The scattering length of the potential 1/(1 + r⁴) in the s wave, bounded by its Born series

In the continuum in three dimensions, H = −∇² + g v(r) (ħ = 1, mass ½), with v(r) = 1/(1 + r⁴). At zero energy and ℓ = 0 the radial function R approaches 1 − a/r. How tightly do N Born terms confine a at g = −1.44 and g = 5, and what changes with v divided by 1 + r²?

Bounds are rounded outwards (lower ones down, upper ones up), as is the limit on the eigenvalues x, but coefficients in formulas go to the nearest. Percentages, except shares of μ, come from the printed numbers.

In the Born series a = m₀g − m₁g² + m₂g³ − …, each order inserts v and the zero-energy Green function 1/max(r, s) once more. Piecewise Taylor polynomials enclose these nested integrals in 5.0 s:

m₀ = ∫ r² v dr ≈ 1.110721
m₁ ≈ 0.4874116, m₂ ≈ 0.2641806, m₃ ≈ 0.1458605, m₄ ≈ 0.08073942, m₅ ≈ 0.04471019, m₆ ≈ 0.02476027

These are moments of a positive measure μ on the eigenvalues x of the Birman–Schwinger kernel K = √v (−∇²)⁻¹ √v, and a = ∫ g dμ/(1 + gx). Here Tr K = π/4 ≈ 0.78540 and Tr K² ≈ 0.31773, which exceeds each x², so 0 < x < 1/1.77. For g > −1.77, Jensen's inequality for dμ shows that 1.11072g/(1 + 0.438825g) is below a for repulsion and above it for attraction. For x dμ it gives a ≤ 1.11072g − 0.487412g²/(1 + 0.542007g). For (1 − 1.77x)dμ, whose mean is (m₁ − 1.77m₂)/(m₀ − 1.77m₁) ≈ 0.0798859, it gives a ≥ 0.288844g/(1 + 0.0798859g) + 0.821876g/(1 + 100g/177). With m₀m₂ − m₁² ≈ 0.055861, m₀m₃ − m₁m₂ ≈ 0.033246 and m₁m₃ − m₂² ≈ 0.0013027, the two-point Gauss rule sharpens the first formula to (1.11072g + 0.173635g²)/(1 + 0.595151g + 0.0233208g²). Decimals are shown rounded, while these formulas, the Born sums and the bounds use unrounded ones. The tables use such rules for N moments, fixing nodes at the ends of the range as needed (Radau, Lobatto), and gaps are relative to a as found by direct integration.

At g = −1.44 the sector has no bound state, since 1.44 < 1.77:
N | Born sum | lower | upper | gap
1 | −1.599 | −8.58 | −1.59 | 108%
2 | −2.610 | −7.03 | −4.34 | 41%
3 | −3.399 | −6.82 | −6.20 | 9.5%
4 | −4.026 | −6.71 | −6.477 | 3.6%
5 | −4.526 | −6.544 | −6.49375 | 0.77%
6 | −4.925 | −6.4970 | −6.494374 | 0.040%
7 | −5.243 | −6.494463 | −6.49439162 | 0.0011%
Direct integration (uncertified) gives −6.49439197, so the four-term sum misses by 38% and the Gauss rule by 0.27%.

At g = 5 the series diverges, its radius being below m₀/m₁ ≈ 2.279:
N | Born sum | lower | upper | gap
1 | 5.554 | 1.45 | 5.56 | 188%
2 | −6.632 | 1.73 | 2.37 | 29%
3 | 26.39 | 2.106 | 2.270 | 7.5%
4 | −64.77 | 2.170 | 2.223 | 2.4%
5 | 187.5 | 2.1742 | 2.1825 | 0.38%
6 | −511.1 | 2.181330 | 2.18215 | 0.038%
7 | 1423 | 2.181354 | 2.1814152 | 0.0028%
Direct integration (uncertified) gives 2.1814104, so the upper bound has 78% of the slack at N = 4.

With v divided by 1 + r²:
m₀ = ∫ r² v dr ≈ 0.3253226
m₁ ≈ 0.08540318, m₂ ≈ 0.02432287, m₃ ≈ 0.006984752
Now Tr K ≈ 0.39270, so 0 < x < 1/2.5. For g > −2.5, 0.248437g/(1 + 0.219971g) + 0.0768853g/(1 + 2g/5) ≤ a ≤ 0.325323g − 0.0854032g²/(1 + 0.284801g). At g = −1.44 that is −0.785 ≤ a ≤ −0.76867, around the integrated −0.769437, a gap of 2.1% instead of 9.5%. The Gauss rule (0.325323g + 0.0170934g²)/(1 + 0.315061g + 0.00794406g²) gives a ≤ −0.769423. Numerically, the largest x is 1/3.478 instead of 1/1.806, and its share of μ 90% instead of 77%.